Boundary terms in a cluster bound for the Hubbard model on the two-leg ladder with flux π at n = 1

Spin-½ electrons move on an infinite one-dimensional lattice with sites A and B in each cell. Each cell's bonds, with the far end's cell offset in brackets, are of two types:
  α: A–A(1), with t = 1; B–B(1), with t = −1
  β (rungs): A–B, with t = 2
Each site has three bonds.

  H = −Σ_bonds t T_ij + Σ_sites (U/2) q_i²,

with T_ij = Σ_σ (c†_iσ c_jσ + h.c.) and q_i = n_i − 1. Here U = 8. There is n = 1 electron per site, and e is the ground-state energy per site.

Take the cluster A0 B0 A1 B1 A2, with sites numbered 1 to 5 in that order. Sites are named by position, so B1 is site B of cell 1. Which equalities between the means of equivalent operators raise its lower bound on e most, starting from equal weights?

Bounds are rounded outwards (lower ones down, upper ones up). Gaps and percentages come from the printed numbers.

Averaging a ground state over the lattice's symmetries keeps its energy and gives equivalent terms equal means. All sites are equivalent. Symmetries may change signs of c, so within a type a hopping on a bond of opposite t counts with a minus sign. So if a cluster operator h has the same total coefficient, for each type of term, as one cell of H, then 2e = ⟨h⟩, which is at least the lowest level λ of h over all sectors of particle number and Sᶻ. Particle–hole symmetry makes a chemical potential unnecessary. A cluster's means refer to the lowest state of h, or to a mixture if there are several. The cluster has the bonds α 13 24 35, β 12 34. Equal weights give
  h = −(2/3)(T_13 + T_35) + (2/3) T_24 − (T_12 + T_34) + 1.6(q_1² + q_2² + q_3² + q_4² + q_5²),
and e ≥ −1.2981. The largest sector has 100 states. Some of the means that should agree are (uncertified)
  q_1² 0.245, q_2² 0.246, q_3² 0.265, q_4² 0.244, q_5² 0.052;
  T_13 0.803, −T_24 0.829, T_35 0.538;
  T_12 1.449, T_34 1.384.

Upper bounds come from trial states. Uncorrelated sites, filled at random so as to minimize just the on-site terms, have energy 0. A Hartree–Fock state in a doubled cell (local spins up to 0.40, hardly any net spin) gives e ≤ −0.7460. Matrix-product states of bond dimension 16 and 40 give e ≤ −1.0502 and −1.0526. A gap is the distance from a lower bound to −1.0526, relative to the energy 1.0526 gained over the uncorrelated sites.

If operators F and G are equivalent in the lattice, a multiple of F − G may be added to h, and the best one forces ⟨F⟩ = ⟨G⟩. The sign changes can also make a mean vanish. Such operators are left out here, although forcing them to zero may gain more than any of these relations. We write S_i for the spin at i, X_ij = Σ_σ (c†_iσ c_jσ + h.c.)(n_i,−σ − ½), Y_ij = Σ_σ (c†_iσ c_jσ + h.c.)(n_i,−σ − n_j,−σ)², S_ij = ½ c†_i σ c_j + h.c. (σ being the Pauli matrices) and R_kij = c†_k↑ c†_k↓ (c_i↓ c_j↑ + c_j↓ c_i↑) + h.c. For the five types of operator whose means disagree most, among simple ones on up to three orbitals, imposing just the most violated relation gives
  q_3² T_12 − q_5² T_34, with mean 0.341: e ≥ −1.1723;
  −T_24 − T_35, with mean 0.291: e ≥ −1.2887;
  q_3² − q_5², with mean 0.213: e ≥ −1.1749;
  −Y_24 − Y_35, with mean 0.181: e ≥ −1.2937;
  S_3·S_45 + S_2·S_14, with mean 0.170: e ≥ −1.2795.
Each step below makes such trials and keeps the best, reoptimizing all coefficients. An arrow is a translation, and ~ another symmetry.
step | F | G | their sites | ⟨F⟩, ⟨G⟩ before | both after | lower bound | its rise as a share of the starting gap
1 | q_3² T_12 | q_5² T_34 | A1 A0 B0 → A2 A1 B1 | 0.381, 0.040 | 0.225 | −1.1723 | 51%
2 | −Y_24 | Y_13 | B0 B1 ~ A0 A1 | 0.599, 0.485 | 0.530 | −1.1681 | 1.7%
3 | S_3·S_45 | −S_2·S_14 | A1 B1 A2 ~ B0 A0 B1 | −0.220, −0.315 | −0.269 | −1.1633 | 2.0%
4 | q_5² S_3·S_4 | q_3² S_1·S_2 | A2 A1 B1 → A1 A0 B0 | −0.046, −0.102 | −0.078 | −1.1467 | 6.8%
5 | Y_12 | Y_34 | A0 B0 → A1 B1 | 1.299, 1.024 | 1.118 | −1.1297 | 6.9%
6 | −q_4² T_13 | q_3² T_24 | B1 A0 A1 ~ A1 B0 B1 | −0.152, −0.221 | −0.182 | −1.1213 | 3.4%
7 | Y_13 | Y_35 | A0 A1 → A1 A2 | 0.539, 0.357 | 0.454 | −1.1128 | 3.5%
8 | T_34 | T_12 | A1 B1 → A0 B0 | 1.305, 1.248 | 1.291 | −1.0953 | 7.1%
9 | q_1² T_35 | q_5² T_13 | A0 A1 A2 ~ A2 A0 A1 | 0.111, 0.056 | 0.098 | −1.0914 | 1.6%
10 | S_2·S_45 | −S_5·S_23 | B0 B1 A2 ~ A2 B0 A1 | 0.057, −0.018 | 0.0003 | −1.0889 | 1.0%
11 | −R_214 | R_345 | B0 A0 B1 ~ A1 B1 A2 | 0.154, 0.129 | 0.139 | −1.0866 | 0.9%
12 | X_54 | −X_45 | A2 B1 ~ B1 A2 | 0.064, 0.024 | 0.040 | −1.0851 | 0.6%

At step 8 the largest mismatch, 0.095 between S_2·S_45 and −S_5·S_23, would have gained 0.0048, against 0.0175 for the one kept. Steps 1, 2, 3, 4, 5, 6, 7, 9, 10, 11 and 12 bring in operators that h did not contain. Rounded to three decimals, the final certificate adds to h
  0.2(q_3² T_12 − q_5² T_34) + 0.246(−Y_24 − Y_13) + 0.471(S_3·S_45 + S_2·S_14) + 1.694(q_5² S_3·S_4 − q_3² S_1·S_2) + 1.162(Y_12 − Y_34) + 0.477(−q_4² T_13 − q_3² T_24) + 0.15(Y_13 − Y_35) + 0.994(T_34 − T_12) + 0.317(q_1² T_35 − q_5² T_13) + 0.112(S_2·S_45 + S_5·S_23) + 0.466(−R_214 − R_345) + 0.153(X_54 + X_45).
With 0, 1, 2, … electrons the lowest levels are about 8.00, 4.08, 1.16, −2.05, −2.170, −2.170, −2.170, −2.05, 1.16, 4.08, 8.00. The proved minimum gives e ≥ −2.1703/2 ≥ −1.0852. A separate certificate, not shown, has less rounded coefficients, and its own minimum over all particle numbers gives −1.0851.

Optimizing the weights of H's terms imposes 7 relations and gives −1.1027. Whole families, with P_ij = c†_i↑ c†_i↓ c_j↓ c_j↑ + h.c., add to that:
family | more relations | lower bound | share of that gap closed
+ q_k² S_i·S_j | 17 | −1.0728 | 60%
+ X_ij | 6 | −1.0802 | 45%
+ S_k·S_ij | 6 | −1.0859 | 34%
+ S_i·S_j | 5 | −1.0869 | 32%
+ R_kij | 6 | −1.0875 | 30%
+ q_k T_ij | 6 | −1.0916 | 22%
+ P_ij | 5 | −1.0918 | 22%
+ q_i q_j | 5 | −1.0932 | 19%
+ q_k² T_ij | 11 | −1.0936 | 18%
+ q_i² q_j² | 5 | −1.0979 | 10%
+ Y_ij | 3 | −1.0997 | 6.0%
+ the families on up to two orbitals together | 29 | −1.0729 | 59%
+ the families on up to three orbitals together | 75 | −1.0629 | 79%
The first eight families' largest mismatches at the optimized weights are q_5² S_3·S_4 −0.065 against q_2² S_3·S_4 −0.092; X_54 0.124 against −X_23 0.003; S_1·S_23 −0.184 against −S_2·S_14 −0.277; S_3·S_5 −0.120 against S_2·S_4 −0.166; R_123 0.169 against R_345 0.138; q_3 T_45 −0.138 against q_1 T_23 −0.169; P_23 −0.004 against P_45 −0.026; q_2 q_3 −0.004 against q_4 q_5 −0.026.
The last row took 3 s from a warm start, and the twelve chosen relations reach 91% of its gain over their starting point.

The gap 0.0103 of the best bound splits among the terms of H by the difference of their uncertified means (each T as on the first bond of its type):
term | coefficient per site | mean in the bound | in the best trial state | part of the gap
q_i² | 4 | 0.20419 | 0.20190 | −0.00916
T_ij on α bonds | −1 | 0.52594 | 0.47804 | 0.04790
T_ij on β bonds | −1 | 1.35369 | 1.38218 | −0.02849
These approximate parts add up to 0.01025.

Result: −1.0629 ≤ e ≤ −1.0526, a gap of 0.98%. The lower bound comes from adding the families on up to three orbitals together, by a separate certificate that is not shown. The best mean-field energy found, −0.7460, is too high by 0.3066 to 0.3169.